Two electrons in an elliptic quantum dot

Two electrons in a trap with frequencies 1 and 2.5 have the relative Hamiltonian H = p² + ¼[x² + 6.25y²] + λ/r on ℝ², in oscillator units, with λ = 14. E₁ ≤ E₂ ≤ … are its singlet levels that are even in x and even in y.

Bounds, including ρ, are rounded outwards (lower ones down, upper ones up). Gaps come from the printed numbers.

At λ = 0, the levels (i + ½) + 2.5(j + ½), with i even and j even, begin with 1.75 at (0, 0), 3.75 at (2, 0), 5.75 at (4, 0), 6.75 at (0, 2), 7.75 at (6, 0), 8.75 at (2, 2), 9.75 at (8, 0), 10.75 at (4, 2) and 11.75 at (0, 4). The tangent 14/r ≥ 21/3.05 − 7r²/3.05³ takes 0.98687 off each squared trap frequency, leaving modes 0.1146 and 2.2942. So E₁ ≥ 8.089 from 6.8852 + 0.5 × 0.1146 + 0.5 × 2.2942 and E₂ ≥ 8.318 from 6.8852 + 2.5 × 0.1146 + 0.5 × 2.2942.

Trial functions are rᵏ cos lθ exp(−0.4r²), with θ the angle from the x axis and |l| ≤ k ≤ D, where the two lowest powers of l = 0 enter only as 1 + λr to keep ⟨H²⟩ finite. H sends rᵏ to (l² − k²)rᵏ⁻² + λrᵏ⁻¹ + (1.6k + 1.6)rᵏ + (0.9225 − 1.3125 cos²θ)rᵏ⁺², and between l = 0, 2 and 4, cos²θ has diagonal 1/2, 1/2, 1/2 and couplings √(1/8) and 1/4.

Levels rise with λ, and if Eₙ₊₁ ≥ ρ, a state with mean η < ρ and variance σ² proves Eₙ ≥ η − σ²/(ρ − η). So start from E₉ ≥ 11.75, and raise λ while the Ritz value of E₈ (D = 28) stays under that.
λ | Ritz values just below η | η − σ²/(ρ − η) | from here on
2 | 8.27, 8.88, 9.86, 10.73 | 11.6373 − (4.2×10⁻⁷)/(11.75 − 11.6373) | E₈ ≥ 11.637
3.75 | 7.93, 9.19, 9.79, 10.74 | 11.5717 − (8.5×10⁻⁷)/(11.637 − 11.5717) | E₇ ≥ 11.571
5.5 | 7.37, 8.87, 10.01, 10.60 | 11.5163 − (5.7×10⁻⁷)/(11.571 − 11.5163) | E₆ ≥ 11.516
7.5 | 6.58, 8.26, 9.84, 10.91 | 11.4578 − (1.4×10⁻⁷)/(11.516 − 11.4578) | E₅ ≥ 11.457
8.5 | 6.98, 8.67, 10.29 | 11.3462 − (9.2×10⁻⁸)/(11.457 − 11.3462) | E₄ ≥ 11.346
11 | 7.91, 9.61 | 11.2862 − (1.0×10⁻⁷)/(11.346 − 11.2862) | E₃ ≥ 11.286

At λ = 14, take ρ = 11.286. On the lowest two Ritz vectors, each negative eigenvalue μ of H − ρ against (H − ρ)² gives one of Lehmann's lower bounds ρ + 1/μ, from E₂ down. E₁'s gap is relative to its Coulomb shift 7.18.
D | functions | E₂ | E₁ | σ² for E₁ | gap | time
4 | 8 | [8.71, 13.05] | ≤ 9.525 | 2.6 | – | 20 ms
6 | 15 | [8.99, 11.49] | ≤ 9.078 | 0.95 | – | 10 ms
8 | 24 | [9.01, 10.91] | [5.88, 8.97] | 0.27 | 43% | 10 ms
12 | 48 | [10.39, 10.66] | [8.9289, 8.9332] | 0.0086 | 0.060% | 20 ms
16 | 80 | [10.6391, 10.6467] | [8.932581, 8.932637] | 0.00013 | 0.00078% | 60 ms
24 | 168 | [10.6464510, 10.6464526] | [8.932630973, 8.932630979] | 1.2×10⁻⁸ | 8.4×10⁻⁸% | 0.095 s
Neither 3.75 nor 8.318 could have served as Temple's ρ for E₁. E₁'s trial state has weights 0.3578, 0.4582, 0.1474, 0.0309, 0.0049, 0.0007 in l = 0, 2, 4, 6, 8, 10, and under 0.0001 in each other l.